Stretching zero-point energy of dibromo(methyl)germane

Consider the 7 bonds of dibromo(methyl)germane (SMILES [CH3][GeH]([Br])[Br]), leaving out all other motion: 1 and 2 are Ge–Br (2.333 Å, a = 1.4 Å⁻¹); 3 is C–Ge (1.952 Å, a = 1.51 Å⁻¹); 4 is Ge–H (1.539 Å, a = 1.48 Å⁻¹); 5 and 6 are C–H (1.100 Å, a = 1.93 Å⁻¹); 7 is C–H (1.099 Å, a = 1.92 Å⁻¹). With Δrᵢ a bond's extension and aᵢ its Morse parameter, let xᵢ = aᵢΔrᵢ ∈ ℝ, pᵢ = −i∂/∂xᵢ and yᵢ = 1 − exp(−xᵢ). Wilson's kinetic matrix and B3LYP/def2-SVP force constants, rounded and without couplings under 0.4%, give symmetric matrices g and f. In cm⁻¹, H = p·gp + y·fy, with

p·gp = 0.866(p₁² + p₂²) + 3.72p₃² + 37.1p₄² + 67.5(p₅² + p₆²) + 66.8p₇² − 0.29p₁p₂ − 0.31(p₁p₃ + p₂p₃) − 0.28(p₁p₄ + p₂p₄) − 0.44p₃p₄ − 2.7(p₃p₅ + p₃p₆ + p₃p₇) − 3.5(p₅p₆ + p₅p₇ + p₆p₇),
y·fy = 26100(y₁² + y₂²) + 29200y₃² + 30900y₄² + 36300(y₅² + y₆²) + 37100y₇² + 2900y₁y₂ + 1000(y₁y₃ + y₂y₃) + 280(y₁y₄ + y₂y₄) + 360(y₃y₅ + y₃y₆).

Bound its lowest eigenvalue E. All claims are about this model, not about experiment.

Bounds, including any figure marked "at least", are rounded outwards (lower ones down, upper ones up); within lower bounds, ε and d·η/2 are rounded up, and the bonds' energies down. The percentages below come from the printed numbers.

Uncoupled, each bond would be a Morse oscillator with energy √(gᵢᵢfᵢᵢ) − gᵢᵢ/4, in all 2·150.125 + 328.652 + 1061.421 + 2·1548.452 + 1557.555 = 6344.782. Since |2gᵢⱼpᵢpⱼ| ≤ ε(gᵢᵢpᵢ² + gⱼⱼpⱼ²) for ε = |gᵢⱼ|/√(gᵢᵢgⱼⱼ), and likewise for f, paying for the cross terms leaves the shares (0.72, 0.72, 0.549, 0.931, 0.861, 0.861, 0.86) of the gᵢᵢ and (0.92, 0.92, 0.95, 0.99, 0.994, 0.994, 1) of the fᵢᵢ. So E ≥ 2·122.2 + 237.5 + 1019.28 + 2·1433.57 + 1445.54 = 5813.86, and with one quantum in bond 1 the next level is at least 6057.33.

Completing a square with any vector field F(x) gives p·gp ≥ div F − F·g⁻¹F. Take F = N(y − η) for a matrix N with diagonal d, so that div F = Σdᵢ(1 − yᵢ), and put η = f⁻¹d/2. What remains is a quadratic form, and

E ≥ tr N − d·η/2 whenever f − Nᵀg⁻¹N ⪰ 0.

For N = diag(125.2, 125.2, 217.9, 1054, 1486.4, 1486.4, 1493.2) that matrix has the pivots 7260, 6760, 15400, 718, 2940, 2220, 3.26, and E ≥ 5988.3 − 55.05. The choice N = √(gf) makes the matrix vanish. Its trace is half the sum of the harmonic frequencies 278.8, 315.7, 651.4, 2141.4, 3054.4, 3171.0, 3183.9, which before their rounding is at least 6398.313. It has d = (148.90, 148.90, 326.35, 1070.67, 1564.85, 1564.85, 1573.80) and η = (0.00252, 0.00252, 0.00524, 0.0173, 0.0215, 0.0215, 0.0212), whose unrounded values give d·η/2 ≤ 60.872.

From above, take the product of exp(−bᵢ(1 − mᵢ)xᵢ + bᵢyᵢ), with b = (173.6, 173.6, 88.6, 28.86, 23.19, 23.19, 23.57) and means ⟨y⟩ = m = (0.00254, 0.00254, 0.00529, 0.0173, 0.0215, 0.0215, 0.0212). Its energy is 3142.19 (kinetic) + 3141.97 (variances) + 60.79 (m·fm). Ritz's method multiplies it by polynomials in y. Each distance below is to the best opposite bound, 6337.441 or 6337.462, relative to the anharmonic correction 60.872.

method | bound | distance | time
N diagonal | ≥ 5933.25 | 664% | 40 ms
N on bonds that meet (31 entries) | ≥ 6336.70 | 1.3% | 70 ms
N full (49 entries) | ≥ 6337.441 | 0.034% | 30 ms
degree 0 (1 function) | ≤ 6345.0 | 12% | 40 ms
degree 2 (36 functions) | ≤ 6337.62 | 0.29% | 60 ms
degree 4 (330 functions) | ≤ 6337.464 | 0.038% | 70 ms
degree 6 (1716 functions) | ≤ 6337.462 | 0.034% | 100 ms

Temple's inequality cannot start, since 6057.33 is 280 below the trial energy. So 6337.441 ≤ E ≤ 6337.462 for dibromo(methyl)germane, and the uncoupled value is too high by at least 7.3.

Forcing some entries of N to zero, and maximizing its trace again, shows what the 5 kinds of pair with the largest |NᵢⱼNⱼᵢ| are worth; the loss is the fall in the lower bound. Couplings are relative to the geometric mean of the diagonal, and the correlation of the y's is the Ritz state's.

pairs | bonds | in g | in f | correlation | loss
(3,7) | C–Ge, C–H | −0.086 | 0 | −0.033 | 61
(5,7) (6,7) | C–H, C–H | −0.026 | 0 | −0.013 | 57
(5,6) | C–H, C–H | −0.026 | 0 | −0.013 | 40
(3,5) (3,6) | C–Ge, C–H | −0.085 | 0.006 | −0.035 | 82
(1,2) | Ge–Br, Ge–Br | −0.167 | 0.056 | −0.114 | 18

For other masses, recalculate the full N, and the Ritz value at degree 6 with b and m adapted to the new g. A deuteron on bond 4 makes g₄₄ = 18.79 and 6033.156 ≤ E ≤ 6033.176. A deuteron on bond 5 makes g₅₅ = 36.37 and 5927.725 ≤ E ≤ 5927.748. A deuteron on bond 7 makes g₇₇ = 35.99 and 5925.260 ≤ E ≤ 5925.283. In this model deuterium therefore prefers bond 7 (C–H), by at least 2.4 cm⁻¹.

Gaps and ratios use the printed bounds unless stated. Intermediate decimals and uncertified values are each rounded from full precision. The final lower bound is that of the full N, kept to eight decimals.